The spin of five strongly repelling electrons on a seven-site cluster with 15 bonds

The seven sites have one orbital each, and the 15 bonds are 1–2–3–4–5–6, 1–3, 1–5, 1–6, 1–7, 2–4, 2–5, 2–6, 3–5, 3–6 and 4–6. The Hamiltonian is H = −t Σ hᵢⱼ + U Σ nᵢ↑nᵢ↓, where hᵢⱼ = Σσ (c†ᵢσ cⱼσ + h.c.) hops along a bond. Here t = −1, so energies are in units of |t|.

This finite Hubbard model holds five electrons, and E(S) is its lowest energy with total spin S. Which spin does the ground state have at large U, and from which U on can that be proved?

Each U that suffices for the proof is rounded up, as are bounds marked ≤, and any U up to which a trial state wins is rounded down. Ratios and percentages come from the printed numbers.

The one-electron levels are −1.92475, −1 (three times), −0.57282, 0.76692 and 4.73065. The fully polarized state fills the lowest five, for an energy of −5.4976 at any U. Let T be the hopping, P project on states with no doubly occupied site, and Q = 1 − P. At U = ∞ only PTP is left.

S | multiplets in P | in Q | lowest of T | lowest of PTP
1/2 | 105 | 385 | −6.8495 | −4.7350
3/2 | 84 | 140 | −6.8495 | −5.2775
5/2 | 21 | 0 | −5.4976 | −5.4976

The sextet wins at U = ∞, and since that state feels no repulsion, its energy E* ≈ −5.4976 is an upper bound at every U. For another spin, let γ be the height of PTP above E*, and κ the depth of T below E*, so that Q(H − E*)Q ≥ U − κ. With B = QTP, the Schur complement shows that this spin lies above E* once U > κ + ‖B(PTP − E*)⁻¹B†‖, and more crudely once U > κ + ‖B‖²/γ. For S = 3/2 the crude value is about 1.3519 + 20.41/0.2201. Keeping all of QHQ gives the exact U at which the spin passes E*. Each value is rounded up and verified (0.1 s in all), and covers every larger U.

S | κ | γ | ‖B‖² | U that suffices: crude | with the resolvent | with all of QHQ
1/2 | 1.3519 | 0.7626 | 25.75 | 35.2 | 8.43 | 4.06
3/2 | 1.3519 | 0.2201 | 20.41 | 94.1 | 16.3 | 12.1

So the ground state is a sextet for every U ≥ 12.1. The crude test asks for 7.8 times that, and the resolvent for 1.35 times. Trial states show where full polarization fails. Moving the top electron to the lowest orbital with its spin reversed gains 1.3519, and costs U times the double occupancy Σ⟨nᵢ↑⟩⟨nᵢ↓⟩ = 0.4354×0.4354 + 4×0.8037×0.0537 + 0.2321×0.2321 + 0.1175×0.1175 ≈ 0.430. A Gutzwiller factor g on the doubly occupied amplitudes trades one for the other.

g | ⟨T⟩ − E* ≤ | double occupancy ≤ | beats E* for U <
1 | −1.3519 | 0.43005 | 3.14
0.7 | −1.1971 | 0.26992 | 4.43
0.5 | −0.8563 | 0.15870 | 5.39
0.3 | −0.2708 | 0.06359 | 4.25
0.2 | 0.1119 | 0.02930 | never

The best state with one reversed spin beats E* up to U = 12. The threshold for full polarization therefore lies between 12 and 12.1. The table's best Gutzwiller state gets to 45% of the latter. Uncertified values of E(S) − E*, for the spins that depend on U, are:

U | S = 1/2 | S = 3/2
0.5 | −1.044 | −1.151
1 | −0.793 | −0.978
2 | −0.424 | −0.704
5 | 0.113 | −0.275
10 | 0.403 | −0.043
20 | 0.574 | 0.085
50 | 0.685 | 0.165

Other electron numbers N < 7 go the same way. Near ties at U = ∞ are left undecided.

N | E* | other S | κ | γ | ‖B‖² | U with the resolvent | with all of QHQ
2 | −2.9248 (S = 1) | 0 | 0.9247 | 0.0944 | 19.21 | 30.7 | 26.9
3 | −3.9248 (S = 3/2) | 1/2 | 0.9247 | 0.0594 | 21.51 | 28.4 | 24.4
4 | −4.9248 (S = 2) | 0 | 0.9247 | 0.1087 | 24.74 | 24.2 | 20.2
4 | the same | 1 | 0.9247 | 0.0887 | 21.56 | 24.1 | 20
6 | −4.731 (S = 2 or 3, within 0.01) | – | – | – | – | – | –